18 + 5 + 2 unequal charges on the sphere S² with the Gaussian core exp(−3r²)

25 classical particles lie on the unit sphere in ℝ³: 18 of kind A with charge q = 1, 5 of kind B with charge q = 2 and 2 of kind C with charge q = 3. A pair at chord distance r has the energy qq′ times exp(−3r²). Enclose the lowest total energy E₀.

Bounds are rounded outwards (lower ones down, upper ones up). Unless stated otherwise, gaps come from the printed bounds, and shares of the gap are rounded so that they add up.

With t = x·y = 1 − r²/2, two unit charges have f(t) = exp(6t − 6). The zonal polynomials of S² are P₁ = t, P₂ = (3t² − 1)/2, P₃ = (5t³ − 3t)/2, P₄ = (35t⁴ − 30t² + 3)/8, … By the addition theorem, Σ_ij z_i z_j P_k(t_ij) ≥ 0 for any weights z.

First take z = q. Then any h = Σ c_k P_k ≤ f with c₁, c₂, … ≥ 0 gives E₀ ≥ [1156c₀ − 56h(1)]/2, as Σq = 34 and Σq² = 56. That is the Delsarte–Yudin problem for M = 289/14 ≈ 20.643 equal particles. If their low multipoles vanished, a particle's partners would have Σ t^j = M⟨t^j⟩ − 1, with the uniform average ⟨t^j⟩, that is −1, 5.881, −1, 3.1286, −1, 1.949, … The best h of degree m touches f at the nodes t of their Gauss or Radau rule, with weights w, and proves 28 Σ w f. The table skips some m, and uses the unrounded t and w.
m | t (w) | f(t) | lower bound
1 | −0.051 (19.64) | 0.001826 | 1.0
2 | −1 (4.87), 0.262 (14.77) | 6.144×10⁻⁶, 0.01192 | 4.9
3 | −0.605 (9.66), 0.485 (9.99) | 6.574×10⁻⁵, 0.04544 | 12.72
4 | −1 (2.11), −0.344 (9.8), 0.581 (7.73) | 6.144×10⁻⁶, 0.0003138, 0.08074 | 17.56
5 | −0.799 (5.12), −0.101 (8.39), 0.642 (6.13) | 2.053×10⁻⁵, 0.001356, 0.1166 | 20.33
7 | −0.953 (1.61), −0.604 (5.47), 0.031 (7.12), 0.665 (5.44) | 8.127×10⁻⁶, 6.593×10⁻⁵, 0.002985, 0.1343 | 21.08

A single h touches f at the same t for all pairs, whatever their charges. Instead give pairs of the kinds a and b their own h_ab = c_ab + Σ G_k[a, b] P_k ≤ f. If the matrices G_k are positive semidefinite, each multipole term T_k = ½ Σ_ij q_i q_j G_k[a_i, a_j] P_k(t_ij) is nonnegative, and E is a constant plus Σ_pairs qq′(f − h_ab) + Σ T_k. A certificate of degree 3, checked in interval arithmetic, is
h_AA = 0.03919 + 0.1256 P₁ + 0.1226 P₂ + 0.0866 P₃
h_AB = 0.03746 + 0.1095 P₁ + 0.1055 P₂ + 0.0669 P₃
h_AC = 0.03519 + 0.0968 P₁ + 0.0917 P₂ + 0.0534 P₃
h_BB = 0.03496 + 0.0956 P₁ + 0.0908 P₂ + 0.0521 P₃
h_BC = 0.03237 + 0.0845 P₁ + 0.0789 P₂ + 0.0417 P₃
h_CC = 0.02971 + 0.0747 P₁ + 0.0686 P₂ + 0.0335 P₃
The G_k pass an exact positivity test, with determinants 1.7×10⁻¹⁰, 1.0×10⁻¹¹, 3.4×10⁻⁹. The constant is qq′c_ab for each pair, less ½q² Σ_k G_k[a, a] for each particle:
E₀ ≥ 153 × 0.03919 + 180 × 0.03746 + 108 × 0.03519 + 40 × 0.03496 + 60 × 0.03237 + 9 × 0.02971 − 9 × 0.3348 − 10 × 0.2385 − 9 × 0.1768 = 13.15798.

Semidefinite programs give the best certificates. The middle columns are the dual optimum's nearest shell with at least 0.05 partners, as t (partners), and are uncertified.
degree | A around A | A around B | A around C | B around B | B around C | C around C | lower bound | seconds
1 | −0.019 (17) | −0.045 (18) | −0.067 (18) | −0.071 (4) | −0.093 (5) | −0.115 (1) | 1.0 | 0.1
2 | 0.307 (13.13) | 0.27 (13.5) | 0.239 (12.12) | 0.233 (2.76) | 0.203 (4.32) | 0.172 (1) | 5.0 | 0.1
3 | 0.543 (9.32) | 0.494 (8.77) | 0.45 (6.72) | 0.447 (1.65) | 0.405 (3.87) | 0.365 (0.73) | 13.17 | 0.2
5 | 0.727 (6.19) | 0.646 (3.56) | 0.558 (4.44) | 0.589 (2.43) | 0.518 (2.3) | 0.461 (1) | 21.26 | 0.3
8 | 0.789 (4.7) | 0.662 (2.42) | 0.586 (1.3) | 0.609 (2.06) | 0.547 (3.63) | 0.495 (1) | 22.4807 | 0.6
13 | 0.793 (4.59) | 0.658 (2.07) | 0.57 (1.61) | 0.616 (2.29) | 0.55 (3.46) | 0.497 (1) | 22.5052 | 1.1
22 | 0.795 (4.53) | 0.657 (2.08) | 0.568 (1.6) | 0.616 (2.28) | 0.551 (3.47) | 0.497 (1) | 22.5064 | 2.0

The best of 800 numerical descents (point group Cs) has its nearest pairs in these ranges (up to four in a row).
pairs | t (partners) | energy of all such pairs
A around A | 0.83 to 0.7 (4.33), 0.62 (0.22), 0.52 (0.22), 0.45 to 0.17 (5.11) | 12.3102
A around B | 0.7 to 0.66 (2.6), 0.22 to 0.01 (4.6), −0.13 to −0.19 (1.4), −0.27 to −0.35 (1.6) | 4.2045
A around C | 0.64 to 0.61 (2), 0.14 to 0.07 (3), −0.09 (1), −0.23 to −0.25 (2) | 1.3763
B around B | 0.62 to 0.6 (2), −0.09 (0.4), −0.18 (0.4), −0.38 (0.8) | 1.9129
B around C | 0.55 to 0.53 (3), −0.18 to −0.22 (2) | 2.3704
C around C | 0.48 (1) | 0.4043
So 22.5064 ≤ E₀ ≤ 22.5786. Relative to the upper bound, the gap is 6.6% with a single h of degree 7, and with matrices 96% at degree 1, 78% at 2, 42% at 3, 5.8% at 5, 0.43% at 8, 0.33% at 13 and 0.32% at 22.

From unrounded values, the last gap comes from f − h on AC pairs (18%), T₃ (13%), f − h on BB pairs (12%), T₆ (11%) and other terms, each no larger (46% in all). In the degree-22 certificate, the top eigenvectors of G₁, G₂, …, times the charges, weight a C 2.39, 2.26, 2.06, 1.65, 1.03, 0.15, −0.92, −1.82 times as much as an A, against the charge ratio 3.